Lowest level of a polyomino of 19 squares with free and hard walls

· A B C · ·
· D E F · ·
G H I J K L
M N O P Q ·
· R S · · ·

In the union of these 19 unit squares, a particle has the energy ∫|∇ψ|² + ∮αψ², so that ∂ψ/∂n + αψ = 0 on the boundary. Here α = ∞ (hard, ψ = 0) along the left of GM, the left of R and the right of Q; and α = 0 (free, or Neumann) on every other wall. Bound the lowest eigenvalue λ, in the continuum. Where is the coarse lower bound's slack?

Bounds are rounded outwards (lower ones down, upper ones up). Gaps come from the printed bounds.

Along a straight run of squares, the energy per unit probability is at least the lowest level of an interval with the same length and end coefficients.

direction | runs | length | α at the ends | level ≥
along x | ABC, DEF | 3 | 0, 0 | 0
along x | GHIJKL | 6 | 0, ∞ | 0.068
along x | MNOPQ | 5 | ∞, ∞ | 0.394
along x | RS | 2 | 0, ∞ | 0.616
along y | ADHNR, BEIOS | 5 | 0, 0 | 0
along y | CFJP | 4 | 0, 0 | 0
along y | GM, KQ | 2 | 0, 0 | 0
along y | L | 1 | 0, 0 | 0

No square's two runs are cheaper than A's, so slicing gives only λ ≥ 0.

From above, try a piecewise bilinear ψ with these corner values:

 · 19 19 19 19  ·  ·
 · 17 17 17 17  ·  ·
 0  9 13 13 10  4  2
 0  5  8  9  7  0  3
 0  0  5  7  5  0  ·
 ·  0  4  6  ·  ·  ·

Summed over A to S, ∫|∇ψ|² = (24 + 24 + 24 + 256 + 96 + 204 + 334 + 196 + 124 + 112 + 328 + 40 + 100 + 196 + 52 + 48 + 226 + 124 + 30)/6 = 423 and ∫ψ² = (11676 + 11676 + 11676 + 7180 + 8148 + 7410 + 604 + 2854 + 4222 + 3478 + 1156 + 196 + 100 + 826 + 1918 + 1788 + 436 + 244 + 1104)/36 = 6391/3. So λ ≤ 1269/6391 ≤ 0.1986.

Hersch's method gives each shared edge its own number p, and adds p∫ψ² over that edge to the energy on one side and −p∫ψ² on the other, which changes nothing in total. Each square then separates into intervals with these Robin coefficients at their ends (α at walls), and λ is at least the lowest square's level. The table gives each interval's two coefficients and its ground state, with rounded constants and coordinates measured within the square, and adds up the exact levels, each rounded down.

square | x ends: ground state | y ends: ground state | level ≥
A | (0, −0.02): cosh(0.142x) | (0.18, 0): cos(0.412(1−y)) | −0.021 + 0.169 = 0.148
B | (0.02, −0.01): cos(0.0988x − 0.20) | (0.15, 0): cos(0.378(1−y)) | 0.009 + 0.142 = 0.151
C | (0.01, 0): cos(0.0998(1−x)) | (0.15, 0): cos(0.378(1−y)) | 0.009 + 0.142 = 0.151
D | (0, −0.08): cosh(0.287x) | (0.54, −0.18): cos(0.484y − 0.84) | −0.083 + 0.234 = 0.151
E | (0.08, −0.01): cos(0.260x − 0.30) | (0.27, −0.15): cos(0.276y − 0.77) | 0.067 + 0.076 = 0.143
F | (0.01, 0): cos(0.0998(1−x)) | (0.35, −0.15): cos(0.372y − 0.76) | 0.009 + 0.138 = 0.147
G | (∞, −1.09): sinh(0.524x) | (0.49, 0): cos(0.648(1−y)) | −0.275 + 0.419 = 0.144
H | (1.09, −0.18): cos(0.737x − 0.98) | (0.36, −0.54): cosh(0.631y + 0.65) | 0.542 − 0.398 = 0.144
I | (0.18, 0): cos(0.412(1−x)) | (0.34, −0.27): sinh(0.146y + 0.46) | 0.169 − 0.022 = 0.147
J | (0, 0.36): cos(0.566x) | (0.28, −0.35): cosh(0.415y + 0.82) | 0.320 − 0.172 = 0.148
K | (−0.36, −0.16): cosh(0.745(1−x) − 0.22) | (0.94, 0): cos(0.841(1−y)) | −0.556 + 0.707 = 0.151
L | (0.16, 0): cos(0.390(1−x)) | (0, 0): 1 | 0.151
M | (∞, −0.74): sin(0.861x) | (0, −0.49): cosh(0.763y) | 0.740 − 0.582 = 0.158
N | (0.74, −0.4): sin(0.199x + 0.26) | (0.75, −0.36): sin(0.326y + 0.41) | 0.039 + 0.106 = 0.145
O | (0.4, −0.06): cos(0.532x − 0.64) | (0.31, −0.34): cosh(0.370y + 1.2) | 0.283 − 0.137 = 0.146
P | (0.06, 0.45): cos(0.676x − 0.089) | (0, −0.28): cosh(0.555y) | 0.456 − 0.309 = 0.147
Q | (−0.45, ∞): sin(1.22(1−x)) | (0, −0.94): cosh(1.15y) | 1.479 − 1.322 = 0.157
R | (∞, −0.59): sin(1.06x) | (0, −0.75): cosh(0.990y) | 1.133 − 0.981 = 0.152
S | (0.59, 0): cos(0.700(1−x)) | (0, −0.31): cosh(0.587y) | 0.490 − 0.345 = 0.145

Hence λ ≥ 0.143, set by E. Subdividing tightens this. Each row below uses the optimal p on its grid for the lower bound, and Rayleigh–Ritz with piecewise biquadratic functions for the upper one. Graded parts grow as 1:3:5:… from both ends.

parts per side | numbers p | functions | lower | upper | gap/upper | time
1 | 27 | 88 | 0.149 | 0.180 | 17% | 10 ms
2 equal | 130 | 330 | 0.158 | 0.176 | 10% | 20 ms
4 graded | 564 | 1270 | 0.1654 | 0.1731 | 4.4% | 80 ms
8 graded | 2344 | 4974 | 0.1687 | 0.1719 | 1.9% | 0.3 s
16 graded | 9552 | 19678 | 0.1701 | 0.1714 | 0.76% | 1.4 s

With undivided squares, the best p makes all 19 levels equal, and their Lagrange multipliers act as probabilities. On the best trial state the 19 inequalities have a total slack of 0.1714 − 0.149 ≈ 0.022. The shares, uncertified, are:

square | multiplier | trial probability | slack
C | 13.1% | 14.4% | 0.3%
B | 12.7% | 14.2% | 0.1%
A | 12.4% | 13.8% | 0.2%
E | 9.6% | 10.3% | 0.9%
F | 9.8% | 10.2% | 4.5%
D | 8.5% | 9.1% | 6.5%
I | 5.7% | 5.6% | 1.0%
J | 5.4% | 5.0% | 2.4%
H | 3.6% | 3.7% | 4.1%
O | 3.0% | 2.8% | 0.8%
P | 3.2% | 2.7% | 1.9%
K | 3.5% | 2.1% | 33.2%
S | 1.8% | 1.6% | 0.1%
N | 1.5% | 1.3% | 8.6%
L | 3.8% | 1.3% | 15.3%
Q | 1.0% | 0.7% | 9.2%
G | 0.6% | 0.6% | 2.8%
R | 0.5% | 0.4% | 3.1%
M | 0.3% | 0.2% | 5.0%